Temple's bound for an excited level of Li₃He₂H₂¹⁴⁺ as a piece of the face-centred cubic lattice

Nuclei 1–7, of charges 2, 3, 1, 3, 3, 2, 1, are fixed at (0,0,0), (0,1,1), (0,2,0), (1,0,1), (1,1,2), (2,0,2) and (2,2,2), in units of 1.5/√2. An electron in ℝ³, at distances r₁, …, r₇ from them, has H = −½Δ − 2/r₁ − 3/r₂ − 1/r₃ − 3/r₄ − 3/r₅ − 2/r₆ − 1/r₇ in atomic units. We enclose the lowest level E that transforms like x+z under Cs, about the centroid, from a trial function's mean ⟨H⟩ and variance σ².

Bounds are rounded outwards (lower ones down, upper ones up), and gaps come from the printed numbers. Each basis's ⟨H⟩ and Eckart's numerator are rounded up, and ρ and Eckart's denominator down.

The point group Cs makes the sites within {1,6}, {2,5} and {3,7} equivalent. The distances, which the sums use unrounded, are
site | to 1 | to 2 | to 3 | to 4 | to 5 | to 6 | to 7 | others' charge/distance, summed
1 | 0 | 1.5 | 2.12 | 1.5 | 2.60 | 3 | 3.67 | 6.56
2 | 1.5 | 0 | 1.5 | 1.5 | 1.5 | 2.60 | 2.60 | 7.15
3 | 2.12 | 1.5 | 0 | 2.60 | 2.60 | 3.67 | 3 | 6.13
4 | 1.5 | 1.5 | 2.60 | 0 | 1.5 | 1.5 | 2.60 | 7.44

All trial functions below have E's symmetry. If ρ is at most the next level of that symmetry, then ⟨(H−E)(H−ρ)⟩ ≥ 0, so E ≥ ⟨H⟩ − σ²/(ρ − ⟨H⟩) once ⟨H⟩ < ρ. Birman–Schwinger with N Sturmian shells on each of the 7 sites and a bounded tail certifies these floors under the first three such levels:
N | lowest | second | third | time
2 | −24.5 | −20.1 | −16.1 | 30 ms
4 | −14.8 | −11.1 | −9.09 | 70 ms
6 | −12.4 | −9.35 | −7.37 | 0.3 s
8 | −11.8 | −9.01 | −7.10 | 1.3 s
10 | −11.60 | −8.909 | −7.069 | 5.4 s
So take ρ = −8.91.

As a first trial function u, add up
2e^(−0.8rᵢ²) + 10e^(−4rᵢ²) + 7e^(−25rᵢ²) for i = 2, and its negative for i = 5.
With T = −½Δ and V = T − H, normalized u has ⟨T⟩ = 5.32, ⟨V⟩ = 16.57, ‖Tu‖² = 80.6, 2⟨Tu,Vu⟩ = 284.2 and ⟨V²⟩ = 352.1. So ⟨H⟩ is in [−11.25, −11.24] and σ² = ‖Hu‖² − ⟨H⟩² ≈ 80.6 − 284.2 + 352.1 − 126.4, from unrounded integrals, is at most 22.1, which gives E ≥ −11.25 − 22.1/2.33 ≥ −20.8.

Now give each site Gaussians with exponents 0.08×2.5ʲ, j = 0–32 for s, 0–16 for p, 0–7 for d and 2–5 for f, and keep their combinations of that symmetry; the interval integrals take 60 s. Temple uses the Ritz vector, and Lehmann's bound is Temple's maximized over the basis, which grows in j or in angular momentum, whichever gives the smaller σ². The split is the percentage of σ² within 0.04 of a site, from 0.04 to 0.4, and beyond 0.4 (uncertified).
basis | size | ⟨H⟩ | σ² ≤ | split | Temple | Lehmann | its gap/(−E)
s, j≤4 | 15 | −10.82 | 24.1 | 37/53/10 | −23.5 | −20.3 | 83%
s, j≤7 | 24 | −11.31 | 17.9 | 85/13/2 | −18.8 | −16.5 | 45%
s, j≤11 | 36 | −11.33 | 3.96 | 88/2/10 | −13.0 | −12.9 | 14%
s, j≤16 | 51 | −11.333 | 0.834 | 44/10/46 | −11.68 | −11.66 | 2.9%
sp, j≤16 | 221 | −11.413 | 0.411 | 86/1/13 | −11.58 | −11.57 | 1.4%
sp, j≤21 | 236 | −11.4138 | 0.0947 | 38/6/56 | −11.452 | −11.447 | 0.29%
spd, j≤21 | 372 | −11.4186 | 0.0436 | 83/3/14 | −11.436 | −11.435 | 0.14%
spd, j≤26 | 387 | −11.41863 | 0.0116 | 34/12/54 | −11.4233 | −11.4224 | 0.033%
spdf, j≤26 | 483 | −11.41890 | 0.00444 | 82/5/13 | −11.4207 | −11.4206 | 0.015%
spdf, j≤32 | 501 | −11.418905 | 0.00109 | 27/19/54 | −11.41934 | −11.41924 | 0.0029%
In the last row Temple's bound is 0.00109/2.51 ≈ 0.00043 under ⟨H⟩, and beats the Sturmian floor −11.60.

Raising the top exponent from 1907 to 186265 divides σ² by 4.7 and lifts Temple's bound by 1.3, while the unrounded ⟨H⟩ moves by 7×10⁻⁵. A missing cusp costs variance in proportion to (charge × ψ)² at the site. The best ψ has |ψ| = 0.12 at {1,6}, |ψ| = 2.2 at {2,5}, |ψ| = 0.025 at {3,7} and |ψ| < 0.0001 at {4}, which, counting every site, predicts shares of <1%, 100%, <1% and <1%; within 0.04 of the sites, the row s, j≤11 has <1%, 100%, <1% and <1%.

Leaving out some of the 501 functions moves the two unrounded bounds as follows:
left out | ⟨H⟩ rises by | Lehmann falls by
j>11 | 6.6×10⁻⁵ | 0.75
exponents up to 0.2 | 6.2×10⁻⁷ | 4.9×10⁻⁶
p | 0.010 | 0.040
d | 0.0028 | 0.0082
f | 0.00027 | 0.0018
those on {1,6} | 0.0028 | 0.0022
those on {2,5} | 1.3 | 1.3
those on {3,7} | 6.3×10⁻⁵ | 0.00056
those on {4} | 0.00083 | 0.0029

The second level's floor from N = 2, −20.1, is under E itself and can't serve as ρ. With ρ = −11.1 from N = 4, Temple's last gap would be 0.0034 in place of 0.00043. Lehmann's method with two levels under ρ = −7.07 gives E ≥ −11.41910. Its floor for the second level of this symmetry, with the second Ritz value, puts that level in [−8.82999, −8.82917], which is [2.5889, 2.5900] above E. By Eckart's inequality, at most (⟨H⟩ − E)/(ρ − E) ≤ 0.00020/2.50 ≤ 8.0×10⁻⁵ of the last Ritz vector's squared norm lies outside the true state. Altogether −11.4191 ≤ E ≤ −11.418905.